Temple's inequality by Wick ordering in two dimensions

(a) A particle in two dimensions has H = −∇² + V with V = 2x⁴ + y⁴/10 + xy²/2 + x² + 4y² (ħ²/2m = 1). E₀ is its lowest energy. Enclose E₀ from the mean and variance of H in a Gaussian.
(b) As in (a), with V = 2x⁴ + y⁴/10 + xy²/2 + 4x² + 4y².

Bounds are rounded outwards (lower ones down, upper ones up), and energy variances are rounded up. Gaps and percentages come from the rounded numbers as printed.

(a) The ground state is unchanged by every reversal of coordinates that keeps V; let E₁ be the next such level. With V₀ = 4x² + 25y²/9,
  V − V₀ = 2(x² − y²/8 − 3/4)² + (11/160)(y² − 10/9)² + (1/2)(xy + y/2)² + 7y²/8 − 98/81
V₀'s first such excited state is the one that grows as x times its Gaussian, at 2 + 5/3 + 4 = 23/3, so E₁ ≥ 23/3 − 98/81 > 32/5 = ρ. If E₁ ≥ ρ, then (H − E₀)(H − ρ) ≥ 0, so a state of mean energy η < ρ and variance σ² gives Temple's bounds η − σ²/(ρ − η) ≤ E₀ ≤ η.

If a Gaussian φ² gives x the variance α, the Wick powers :x²: = x² − α, :x³: = x³ − 3αx and :x⁴: = x⁴ − 6αx² + 3α² are orthogonal, with ⟨(:xⁿ:)²⟩ = n!αⁿ. Mixed powers are their products. In them, the constant term of Hφ/φ is η and the rest gives σ².

Take φ = e^(−x² − y²), with variances (1/4, 1/4). Then
  Hφ/φ = 2x⁴ + y⁴/10 + xy²/2 − 3x² + 4
    = 2:x⁴: + (1/10):y⁴: + (1/2):xy²: + (3/20):y²: + (1/8):x: + 583/160
  σ² = 2²(3/32) + (1/10)²(3/32) + (1/2)²(1/32) + (3/20)²(1/8) + (1/8)²(1/4) ≤ 0.391
with 96% of that from :x⁴:. So η = 583/160 and E₀ ≥ 583/160 − 0.391/(32/5 − 583/160) > 3.501.

So 3.501 ≤ E₀ ≤ 3.644, a gap of 3.9% of the zero-point energy. Numerically (uncertified) E₀ ≈ 3.6243. On the same scale the lower bound misses it by 3.4%, and the upper by 0.54%.

(b) With V₀ = 25x²/4 + 4y²,
  V − V₀ = 2(x² − 13/16)² + (1/10)(y² + 5x/2)² + 3x²/8 − 169/128
V₀'s first such excited state is the one that grows as x times its Gaussian, at 5/2 + 2 + 5 = 19/2, so E₁ ≥ 19/2 − 169/128 > 81/10 = ρ.

Take φ = e^(−3x²/2 − y²), with variances (1/6, 1/4). Then
  Hφ/φ = 2x⁴ + y⁴/10 + xy²/2 − 5x² + 5
    = 2:x⁴: + (1/10):y⁴: + (1/2):xy²: − 3:x²: + (3/20):y²: + (1/8):x: + 2089/480
  σ² = 2²(1/54) + (1/10)²(3/32) + (1/2)²(1/48) + 3²(1/18) + (3/20)²(1/8) + (1/8)²(1/6) ≤ 0.586
with 85% of that from :x²:. So η = 2089/480 and E₀ ≥ 2089/480 − 0.586/(81/10 − 2089/480) > 4.195.

Take φ = e^(−5x²/4 − y²), with variances (1/5, 1/4). Then
  Hφ/φ = 2x⁴ + y⁴/10 + xy²/2 − 9x²/4 + 9/2
    = 2:x⁴: + (1/10):y⁴: + (1/2):xy²: + (3/20):x²: + (3/20):y²: + (1/8):x: + 3447/800
  σ² = 2²(24/625) + (1/10)²(3/32) + (1/2)²(1/40) + (3/20)²(2/25) + (3/20)²(1/8) + (1/8)²(1/5) ≤ 0.169
with 91% of that from :x⁴:. So η = 3447/800 and E₀ ≥ 3447/800 − 0.169/(81/10 − 3447/800) > 4.264.

So 4.264 ≤ E₀ ≤ 4.309, a gap of 1.0% of the zero-point energy. Numerically (uncertified) E₀ ≈ 4.3011. On the same scale the lower bounds 4.195 and 4.264 miss it by 2.5% and 0.86%, and the upper bounds 4.353 and 4.309 by 1.2% and 0.18%.